Casimir bounds for Cu₃Cr₃ as a triangular antiprism

Sites 1, 2, 3 are Cu²⁺ (s = 1/2); sites 4, 5, 6 are Cr³⁺ (s = 3/2). H = Σ J Sᵢ·Sⱼ over 12 bonds (model values, cm⁻¹):
J = 20 on 1–2, 1–3, 2–3
J = 10 on 1–4, 1–5, 2–5, 2–6, 3–4, 3–6
J = 4 on 4–5, 4–6, 5–6
Bound E₀, the lowest of its 512 energies, by splitting H into solvable pieces.

Bounds are rounded outwards (lower ones down, upper ones up). Gaps, the slack and its shares come from the printed numbers.

If H is a sum of pieces, E₀ is at least the sum of their lowest eigenvalues. S(A) sums the spins on the sites A, so S(A)² = Σ s(s+1) + 2Σ Sᵢ·Sⱼ. Two such spins of sizes a and b, coupled to c (written a ⊗ b → c), have S(A)·S(B) = [c(c+1) − a(a+1) − b(b+1)]/2. Images are under the 6 symmetries generated by (2 3)(4 5) and (1 2 3)(4 5 6).

Minimizing each bond, E₀ ≥ −3×20×(1/2)×(1/2 + 1) − 6×10×(1/2)×(3/2 + 1) − 3×4×(3/2)×(3/2 + 1) = −165. That would need S₄·S(1,3,5,6) = −2×1.25 − 2×3.75 = −10, below its minimum −7.5.

A star is a site with some of its neighbours. A linear program shares the couplings among stars:
  10 S₁·S(2,3,4,5) ≥ −10×(1/2)×(4 + 1) = −25; likewise S₂·S(1,3,5,6) and S₃·S(1,2,4,6)
  2 S₄·S(5,6) ≥ −2×(3/2)×(3 + 1) = −12; likewise S₅·S(4,6) and S₆·S(4,5)
Pairs in several pieces get their full J: 2×10 = 20 on 1–2; 2×2 = 4 on 4–5 (and pairs equivalent by symmetry). So E₀ ≥ −3×25 − 3×12 = −111. No weights do better: ⟨Sᵢ·Sⱼ⟩ = −0.5 on 1–2, 1–3, 2–3; −0.75 on 1–4, 1–5, 2–5, 2–6, 3–4, 3–6; −3 on 4–5, 4–6, 5–6 obeys all such inequalities at this energy. But it makes S(4,5,6)² = 11.25 + 2×(−3×3) = −6.75, below its minimum 0.75.

Adding triangles:
  7 S(1,2,3)² ≥ 7×(1/2)×(3/2) = 5.25
  3 S(1,2,5)² ≥ 3×(1/2)×(3/2) = 2.25; likewise S(1,3,4)² and S(2,3,6)²
  2 S(1,4,5)² ≥ 2×(1/2)×(3/2) = 1.5; likewise S(2,5,6)² and S(3,4,6)²
Pairs in several pieces get their full J: 14 + 6 = 20 on 1–2; 6 + 4 = 10 on 1–4 (and pairs equivalent by symmetry). Subtract the squares' s(s+1) terms, 45×0.75 + 21×3.75 = 112.5. So E₀ ≥ 5.25 + 3×2.25 + 3×1.5 − 112.5 = −96. Bicliques such as S(1,6)·S(2,3,4,5) gain nothing.

S(A)², S(B)² and S(A)·S(B) commute, so mixed pieces are solvable too, bonded or not:
  10 S(1,2,3)·S(4,5,6) + 10 S(1,2,3)² + 2 S(4,5,6)² is least at 3/2 ⊗ 7/2 → 2: 10×(−6.75) + 10×3.75 + 2×15.75 = 1.5
  −10 S₁·S₆ ≥ −10×(1/2)×(3/2) = −7.5; likewise S₂·S₄ and S₃·S₅
Pairs in several pieces get their full J: 10 − 10 = 0 on 1–6 (and pairs equivalent by symmetry). Subtract the squares' s(s+1) terms, 30×0.75 + 6×3.75 = 45. So E₀ ≥ 1.5 − 3×7.5 − 45 = −66.

Any state's mean energy bounds E₀ from above. A collinear state with 2, 4 down frustrates 1–3, 1–5, 3–6, 5–6 and gives −2×9 − 4×7.5 − 2×5 + 5 + 2×7.5 + 9 = −29. In a coupled state Sᵢ acts as gᵢS(A) (projection theorem), with g = 1 at first. Joining A to B adds the energy K times the product S(A)·S(B), where K = Σ J gᵢgⱼ over the bonds between them:
  Align S(1,6) to 2: g = 1/4 for s = 1/2 and 3/4 for s = 3/2.
  Align S(2,4) to 2: g = 1/4 for s = 1/2 and 3/4 for s = 3/2.
  Align S(3,5) to 2: g = 1/4 for s = 1/2 and 3/4 for s = 3/2.
  S(2,4) with S(3,5), 2 ⊗ 2 → 2: product (6 − 6 − 6)/2 = −3, K = 20×(1/4)×(1/4) + 2×10×(1/4)×(3/4) + 4×(3/4)×(3/4) = 7.25, energy −21.75; g scales by 1/2 and 1/2.
  S(1,6) with S(2,3,4,5), 2 ⊗ 2 → 0: product (0 − 6 − 6)/2 = −6, K = 2×20×(1/8)×(1/4) + 2×10×(1/4)×(3/8) + 2×10×(1/8)×(3/4) + 2×4×(3/8)×(3/4) = 7.25, energy −43.5.
So E₀ ≤ −21.75 − 43.5 = −65.25, with S = 0.

method | certified E₀ | relative gap to −65.338
12 bonds | ≥ −165.000 | 153%
+ 66 stars | ≥ −111.000 | 70%
+ 8 triangles | ≥ −96.000 | 47%
+ 30 bicliques | ≥ −96.000 | 47%
4 pieces as above | ≥ −66.000 | 1.0%
SDP, ⟨O†O⟩ ≥ 0 for O linear in the spins (4 moments, <0.1 s) | ≥ −95.312 | 46%
SDP, O quadratic (21 moments, <0.1 s) | ≥ −65.356 | 0.028%
collinear | ≤ −29.000 | 56%
coupled | ≤ −65.250 | 0.13%
diagonalization (blocks ≤ 25, <0.1 s) | −65.339 to −65.338 | 0

Uncertified ⟨Sᵢ·Sⱼ⟩, averaged over images, in the ground state (coupled state in brackets): −0.20 (−0.19) on 1–2, −0.55 (−0.56) on 1–4, −1.70 (−1.69) on 4–5. The last split's slack, −65.338 + 66 = 0.662, divides among its pieces by how far their means in that state (from unrounded correlations) exceed their minima:
piece | mean | minimum | share with images
10 S(1,2,3)·S(4,5,6) + 10 S(1,2,3)² + 2 S(4,5,6)² | 2.083 | 1.5 | 88%
−10 S₁·S₆ | −7.474 | −7.5 | 12%

Diagonalization finds S = 0 for the ground state. It puts other total spins, led by 1, above −60.066, so at least 5.272 cm⁻¹ higher.